Classical Heisenberg spins on the two-sublattice honeycomb lattice, with J₁ and J₂

The infinite two-sublattice honeycomb lattice consists of the integer points (x, y) with x − y ≡ 1 (type A) or 2 (type B) mod 3, with metric R² = x² + xy + y². Each site has a classical unit vector S in three dimensions, and H = Σ J Sᵢ·Sⱼ, counting each pair once, with couplings labelled by symmetry class.

class | R² | example | pairs per site
1 | 1 | (1,0) to (0,1), A–B | 3/2
2 | 3 | (1,0) to (0,2), A–A | 3/2

Bound the ground-state energy per site, E₀, for (J₁, J₂) = (1, 1), (3, 1), (5, 3) and (−2, 1).

Decimal bounds are rounded outwards (lower ones down, upper ones up). Gaps come from the printed bounds.

The Luttinger–Tisza method relaxes |S| = 1 on every site to ⟨|S|²⟩ = 1 on average. The energy is then a quadratic form in Fourier modes, so E₀ ≥ min λ(k), where λ is the lowest eigenvalue of Λ = ½ Σ J e^(ik·r), summed over the separations r from one sublattice to another. Here k·r = ux + vy, and the sublattices are those of (1,0) and (0,1). The nonzero upper entries are
Λ₁₁ = J₂(cos(2u−v) + cos(u+v) + cos(u−2v))
Λ₁₂ = (1/2)J₁(e^(iu) + e^(−iv) + e^(i(−u+v)))

Symmetric points of the zone, with some exact eigenvalues, are:
k₁ = (0°, 0°)
k₂ = (120°, 0°): −3J₂/2, 0
k₃ = (120°, 60°)

For (1, 1), in terms of each class's mean C = ⟨Sᵢ·Sⱼ⟩, the energy per site is E = (3/2)C₁ + (3/2)C₂ ≥ −3. A squared sum of the spins a, b, c, … of a cluster is never negative, and averaging it over the cluster's symmetry images constrains these means. Brackets give the classes of its pairs. Elaborate squares can do better than simple ones, but are listed only where they match the best bound from λ.
On the centred triangle a (1,0), b (−1,1), c (0,1), d (0,2) [ac, bc, cd in class 1; ab, ad, bd in 2], ⟨|a + b + c + d|²⟩ = 4 + 6C₁ + 6C₂, so L₁ = 2 + 3C₁ + 3C₂ ≥ 0. So E + 1 = (1/2)L₁ ≥ 0.
In floating point, λ = −0.6213, −3/2, −1.2071 at the symmetric points. The least found is −3/2, at k₂. That is weaker than the bound so far. The eigenvector at (120°, 0°) would need |S|² = (2, 0) on the sublattices.
Lyons and Kaplan fix ⟨|S|²⟩ on each type of site, so a shift of Λ’s diagonal that sums to zero costs unit spins nothing. Adding 1/2 on A and −1/2 on B lifts the least λ to −1, at every k sampled.
Coplanar spins at azimuth k·r + φ on the site at r (one φ for each sublattice), with k = (0°, −90°), φ = (0°, 180°), all at polar angle 90° (as whenever none is given), have C = (−1/3, −1/3) and E = −1. So E₀ = −1. Relative to the size of the upper bound, the gaps were 200% (bonds) and 0 (squares).

For (3, 1), E = (9/2)C₁ + (3/2)C₂ ≥ −6.
On the sites of L₁, ⟨|a + b + 3c + d|²⟩ = 12 + 18C₁ + 6C₂, so L₂ = 2 + 3C₁ + C₂ ≥ 0. So E + 3 = (3/2)L₂ ≥ 0.
Here λ = −3.2434, −3/2, −2.0811 at the symmetric points. The least found is −3.2434, at k₁. That is weaker than the bound so far. The eigenvector at (0°, 0°) would need |S|² = (0.68, 1.32) on the sublattices.
Adding −3/2 on A and 3/2 on B lifts the least λ to −3, at every k sampled.
Collinear spins with k = (0°, 0°), φ = (0°, 180°) have C = (−1, 1) and E = −3. So E₀ = −3. The gaps were 100% (bonds) and 0 (squares).

For (5, 3), E = (15/2)C₁ + (9/2)C₂ ≥ −12.
On the sites of L₁, L₃ = ⟨|a + b + 2c + d|²⟩ = 7 + 12C₁ + 6C₂ ≥ 0. So E + 9/2 = (1/2)L₁ + (1/2)L₃ ≥ 0.
Here λ = −4.2464, −9/2, −4.4155 at the symmetric points. The least found is −9/2, at k₂. The eigenvector at (120°, 0°) would need |S|² = (2, 0) on the sublattices.
Adding 1/6 on A and −1/6 on B lifts the least λ to −13/3, at every k sampled. A grid of N steps along each reciprocal period misses at most B(2π/N)²/8, where B sums bounds on Λ's second derivatives in those phases. With B = 46/3, the grid N = 512 (refined only where needed, in interval arithmetic) has the least λ = −13/3, and so proves E₀ ≥ −4.3337, in 3 s.
Coplanar spins with k = (0°, 70.5°), φ = (0°, 180°) have C = (−0.55587, −0.03651) and E ≤ −4.3333. So −4.3337 ≤ E₀ ≤ −4.3333. The gaps were 177% (bonds), 3.8% (squares) and 0.0092% (Lyons–Kaplan, all from the grid and rounding).

For (−2, 1), E = −3C₁ + (3/2)C₂ ≥ −9/2.
On the sites of L₁, L₄ = ⟨|a + b − 2c + d|²⟩ = 7 − 12C₁ + 6C₂ ≥ 0. So E + 7/4 = (1/4)L₄ ≥ 0.
Here λ = −1.8541, −3/2, −1.6180 at the symmetric points. The least found is −1.8541, at k₁. That is weaker than the bound so far. The eigenvector at (0°, 0°) would need |S|² = (0.55, 1.45) on the sublattices.
Adding −1/4 on A and 1/4 on B lifts the least λ to −7/4, at every k sampled.
Coplanar spins with k = (0°, −60°), φ = (0°, 0°) have C = (2/3, 1/6) and E = −7/4. So E₀ = −7/4. The gaps were 157% (bonds) and 0 (squares).